Stretching zero-point energy of acetyl cyanide

Consider the 7 bonds of acetyl cyanide (SMILES CC(=O)C#N), leaving out all other motion: 1 is C–C (1.506 Å, a = 1.87 Å⁻¹); 2 is C–O (1.205 Å, a = 2.22 Å⁻¹); 3 is C–C (1.488 Å, a = 2.01 Å⁻¹); 4 is C–N (1.159 Å, a = 2.16 Å⁻¹); 5 and 6 are C–H (1.103 Å, a = 1.92 Å⁻¹); 7 is C–H (1.098 Å, a = 1.91 Å⁻¹). With Δrᵢ a bond's extension and aᵢ its Morse parameter, let xᵢ = aᵢΔrᵢ ∈ ℝ, pᵢ = −i∂/∂xᵢ and yᵢ = 1 − exp(−xᵢ). Wilson's kinetic matrix and B3LYP/def2-SVP force constants, rounded and without couplings under 0.4%, give symmetric matrices g and f. In cm⁻¹, H = p·gp + y·fy, with

p·gp = 9.825p₁² + 12.12p₂² + 11.35p₃² + 12.17p₄² + 66.84(p₅² + p₆²) + 66.15p₇² − 6.734p₁p₂ − 4.49p₁p₃ − 3.444(p₁p₅ + p₁p₆) − 3.343p₁p₇ − 6.187p₂p₃ − 12.2p₃p₄ − 3.022p₅p₆ − 3.563(p₅p₇ + p₆p₇),
y·fy = 32500y₁² + 71040y₂² + 26350y₃² + 107200y₄² + 36020(y₅² + y₆²) + 37680y₇² + 7736y₁y₂ + 4365y₁y₃ + 910.6(y₁y₅ + y₁y₆) + 400.5y₁y₇ + 14500y₂y₃ − 773.8y₂y₄ + 304.8y₅y₆.

Bound its lowest eigenvalue E. All claims are about this model, not about experiment.

Bounds, including any figure marked "at least", are rounded outwards (lower ones down, upper ones up); within lower bounds, ε and d·η/2 are rounded up, and the bonds' energies down. The percentages below come from the printed numbers.

Uncoupled, each bond would be a Morse oscillator with energy √(gᵢᵢfᵢᵢ) − gᵢᵢ/4, in all 562.621 + 924.873 + 544.038 + 1139.159 + 2·1534.927 + 1562.238 = 7802.783. Since |2gᵢⱼpᵢpⱼ| ≤ ε(gᵢᵢpᵢ² + gⱼⱼpⱼ²) for ε = |gᵢⱼ|/√(gᵢᵢgⱼⱼ), and likewise for f, paying for the cross terms leaves the shares (0.276, 0.427, 0.003, 0.48, 0.882, 0.882, 0.88) of the gᵢᵢ and (0.81, 0.746, 0.757, 0.995, 0.981, 0.981, 0.994) of the fᵢᵢ. So E ≥ 266.5 + 522.41 + 26.05 + 787.89 + 2·1428.56 + 1462.01 = 5921.98, and with one quantum in bond 3 the next level is at least 5974.03.

Completing a square with any vector field F(x) gives p·gp ≥ div F − F·g⁻¹F. Take F = N(y − η) for a matrix N with diagonal d, so that div F = Σdᵢ(1 − yᵢ), and put η = f⁻¹d/2. What remains is a quadratic form, and

E ≥ tr N − d·η/2 whenever f − Nᵀg⁻¹N ⪰ 0.

For N = diag(288.4, 630.3, 212.5, 757.2, 1469.5, 1469.5, 1488.4) that matrix has the pivots 21400, 25600, 19200, 17800, 2950, 2360, 1.20, and E ≥ 6315.8 − 47.82. The choice N = √(gf) makes the matrix vanish. Its trace is half the sum of the harmonic frequencies 751.5, 1110.5, 1845.2, 2364.7, 3043.2, 3131.5, 3188.3, which before their rounding is at least 7717.44. It has d = (534.60, 904.13, 474.80, 1123.80, 1550.97, 1550.97, 1578.18) and η = (0.00639, 0.00533, 0.00701, 0.00526, 0.0214, 0.0214, 0.0209), whose unrounded values give d·η/2 ≤ 58.37.

From above, take the product of exp(−bᵢ(1 − mᵢ)xᵢ + bᵢyᵢ), with b = (57.51, 76.56, 48.18, 93.85, 23.21, 23.21, 23.87) and means ⟨y⟩ = m = (0.00677, 0.00534, 0.00835, 0.00535, 0.0214, 0.0214, 0.0209). Its energy is 3872.40 (kinetic) + 3872.84 (variances) + 59.48 (m·fm). Ritz's method multiplies it by polynomials in y. Each distance below is to the best opposite bound, 7659.07 or 7659.57, relative to the anharmonic correction 58.37.

method | bound | distance | time
N diagonal | ≥ 6267.98 | 2380% | 30 ms
N on bonds that meet (27 entries) | ≥ 7630.0 | 51% | 60 ms
N full (49 entries) | ≥ 7659.07 | 0.86% | 30 ms
degree 0 (1 function) | ≤ 7804.8 | 250% | 50 ms
degree 2 (36 functions) | ≤ 7675.8 | 29% | 50 ms
degree 4 (330 functions) | ≤ 7661.7 | 4.5% | 60 ms
degree 6 (1716 functions) | ≤ 7659.85 | 1.3% | 100 ms
degree 8 (6435 functions) | ≤ 7659.57 | 0.86% | 300 ms

Temple's inequality cannot start, since 5974.03 is 1690 below the trial energy. So 7659.07 ≤ E ≤ 7659.57 for acetyl cyanide, and the uncoupled value is too high by at least 140.

Forcing some entries of N to zero, and maximizing its trace again, shows what the 5 kinds of pair with the largest |NᵢⱼNⱼᵢ| are worth; the loss is the fall in the lower bound. Couplings are relative to the geometric mean of the diagonal, and the correlation of the y's is the Ritz state's.

pairs | bonds | in g | in f | correlation | loss
(3,4) | C–C, C–N | −0.519 | 0 | −0.268 | 420
(1,2) | C–C, C–O | −0.309 | 0.080 | −0.188 | 180
(1,3) | C–C, C–C | −0.213 | 0.075 | −0.168 | 100
(1,7) | C–C, C–H | −0.066 | 0.006 | −0.033 | 31
(5,7) (6,7) | C–H, C–H | −0.027 | 0 | −0.013 | 59

For other masses, recalculate the full N, and the Ritz value at degree 8 with b and m adapted to the new g. A deuteron on bond 5 makes g₅₅ = 36.03 and 7253.06 ≤ E ≤ 7253.57. A deuteron on bond 7 makes g₇₇ = 35.66 and 7245.90 ≤ E ≤ 7246.40. In this model deuterium therefore prefers bond 7 (C–H), by at least 6.6 cm⁻¹.

Gaps and ratios use the printed bounds unless stated. Intermediate decimals and uncertified values are each rounded from full precision. The final lower bound is that of the full N, kept to eight decimals.